Thermal correlation of the spin-½ transverse-field Ising antiferromagnet on the chain at T = 4

The infinite chain has a site at each integer. Bonds join sites that differ by 1. Each site has Pauli matrices X, Y, Z, and H is the sum of XᵢXⱼ over bonds and −Zᵢ over sites. Bound ⟨X₁X₂⟩, where spin 1 is on the site at 0 and spin 2 is on the site at 1, in any equilibrium state at temperature T = 4 that has all of H's symmetries.

Bounds are rounded outwards (lower ones down, upper ones up), unless marked "about". Gaps come from the printed numbers.

In equilibrium no local operator a can lower the free energy, which gives the energy–entropy balance ⟨a†[H,a]⟩/T ≥ ⟨a†a⟩ ln(⟨a†a⟩/⟨aa†⟩). The right side is convex, and so at least its tangent (1 + t)⟨a†a⟩ − c⟨aa†⟩ whenever c ≥ eᵗ.

Let spins 3 and 4 be those at positions −1 and 2. Then [H, X₁] = −2iY₁ and [H, Z₁] = −2iY₁X₂ − 2iY₁X₃, and so on. Symmetry, with complex conjugation, reduces the averages needed below to m₁ = ⟨X₁X₂⟩, m₂ = ⟨Y₁Y₂⟩, m₃ = ⟨Z₁Z₂⟩, m₄ = ⟨X₂X₃⟩, m₅ = ⟨Z₁⟩, m₆ = ⟨Z₁X₂X₃⟩ and m₇ = ⟨X₁X₂Z₃⟩. Each inequality is scaled to whole numbers.

For a lower bound:
a = X₁X₂ + Y₁Y₂ − Z₁Z₂ has ⟨a†a⟩ = 3 + 2m₁ + 2m₂ − 2m₃, ⟨aa†⟩ = 3 + 2m₁ + 2m₂ − 2m₃ and ⟨a†[H,a]⟩ = −8m₁ − 8m₄, and with t = 0, c = 1 gives −m₁ − m₄ ≥ 0.
a = X₂ − iY₂ + X₁Z₂ has ⟨a†a⟩ = 3 − 2m₁ + 2m₅, ⟨aa†⟩ = 3 + 2m₁ − 2m₅ and ⟨a†[H,a]⟩ = 8 − 10m₁ − 2m₂ + 4m₄ + 8m₅ + 2m₆, and with t = 1, c = 11/4 gives 17 + 28m₁ − 2m₂ + 4m₄ − 30m₅ + 2m₆ ≥ 0.
a = Z₂ − iX₁Y₂ − iY₁X₂ + Z₁ has ⟨a†a⟩ = 4 − 4m₁ + 4m₂ + 4m₃, ⟨aa†⟩ = 4 + 4m₁ − 4m₂ + 4m₃ and ⟨a†[H,a]⟩ = 8 − 16m₁ + 8m₂ + 8m₃ + 8m₄ + 16m₅, and with t = 1, c = 11/4 gives 5 + 15m₁ − 17m₂ + 5m₃ + 2m₄ + 4m₅ ≥ 0.
a = Z₂ − iX₁Y₂ + iY₁X₂ − Z₁ has ⟨a†a⟩ = 4 − 4m₁ − 4m₂ − 4m₃, ⟨aa†⟩ = 4 + 4m₁ + 4m₂ − 4m₃ and ⟨a†[H,a]⟩ = 8 − 16m₁ − 8m₂ − 8m₃ + 8m₄, and with t = 1, c = 11/4 gives 5 + 15m₁ + 17m₂ − 5m₃ + 2m₄ ≥ 0.
Added with weights 67, 2, 15, 15, these make 184 + 439m₁ − 4m₂ + m₄ + 4m₆ ≥ 0. As no m exceeds 1 in size, m₁ ≥ −193/439, about −0.440.

For an upper bound:
a = Z₂ + iX₁Y₂ + Z₁ has ⟨a†a⟩ = 3 + 2m₁ − 2m₂ + 2m₃, ⟨aa†⟩ = 3 − 2m₁ + 2m₂ + 2m₃ and ⟨a†[H,a]⟩ = −4 − 12m₁ + 4m₂ − 4m₃ − 4m₄ + 4m₅, and with t = 0, c = 1 gives −1 − 7m₁ + 5m₂ − m₃ − m₄ + m₅ ≥ 0.
a = X₁X₂ + Y₁Y₂ + Z₁Z₂ has ⟨a†a⟩ = 3 − 2m₁ − 2m₂ − 2m₃, ⟨aa†⟩ = 3 − 2m₁ − 2m₂ − 2m₃ and ⟨a†[H,a]⟩ = −8m₁ + 8m₄, and with t = 0, c = 1 gives −m₁ + m₄ ≥ 0.
a = Z₂ + iX₁Y₂ − iY₁X₂ − Z₁ has ⟨a†a⟩ = 4 + 4m₁ + 4m₂ − 4m₃, ⟨aa†⟩ = 4 − 4m₁ − 4m₂ − 4m₃ and ⟨a†[H,a]⟩ = −8 − 16m₁ − 8m₂ + 8m₃ − 8m₄, and with t = −1/8, c = 23/26 gives −51 − 287m₁ − 235m₂ + 51m₃ − 52m₄ ≥ 0.
a = X₁Z₂ − iY₁Z₂ − Z₁X₂ + iZ₁Y₂ has ⟨a†a⟩ = 4 − 2m₁ − 2m₂ + 4m₅, ⟨aa†⟩ = 4 − 2m₁ − 2m₂ − 4m₅ and ⟨a†[H,a]⟩ = 8 − 20m₁ − 4m₂ − 4m₃ + 8m₄ + 4m₅ + 4m₆ − 8m₇, and with t = 1/2, c = 5/3 gives 8 − 16m₁ − 4m₂ − 3m₃ + 6m₄ − 35m₅ + 3m₆ − 6m₇ ≥ 0.
Added with weights 48, 91, 1, 1, these make −91 − 730m₁ + m₂ − 3m₄ + 13m₅ + 3m₆ − 6m₇ ≥ 0. As no m exceeds 1 in size, m₁ ≤ −13/146, about −0.089.

Imposing this for every a on k connected sites, at 12 equally spaced t up to ±1.1, with stationarity and positive density matrices on k + 1 sites, is a semidefinite program. Gaps are relative to the size of a 14-site cluster's uncertified −0.24.
k | shapes of k sites | unknown averages | m₁ ≥ | m₁ ≤ | gap | time
1 | 1 | 4 | −0.992 | 0.001 | 414% | 0.2 s
2 | 1 | 12 | −0.369 | −0.140 | 95% | 0.08 s
3 | 1 | 37 | −0.273 | −0.203 | 29% | 0.5 s
4 | 1 | 123 | −0.250 | −0.222 | 12% | 19 s

At k = 4, the range is [−0.816, 0.816] without the balance inequalities, [−0.441, −0.221] with only the negative t, [−0.250, −0.170] with only the positive t, and [−0.253, −0.221] with four t up to ±0.9. Leaving out stationarity gives [−0.259, −0.211]. At other temperatures, with the t spaced to suit, it is [−0.063, −0.061] at T = 16, [−0.126, −0.120] at T = 8, [−0.471, −0.348] at T = 2 and [−0.694, −0.424] at T = 1.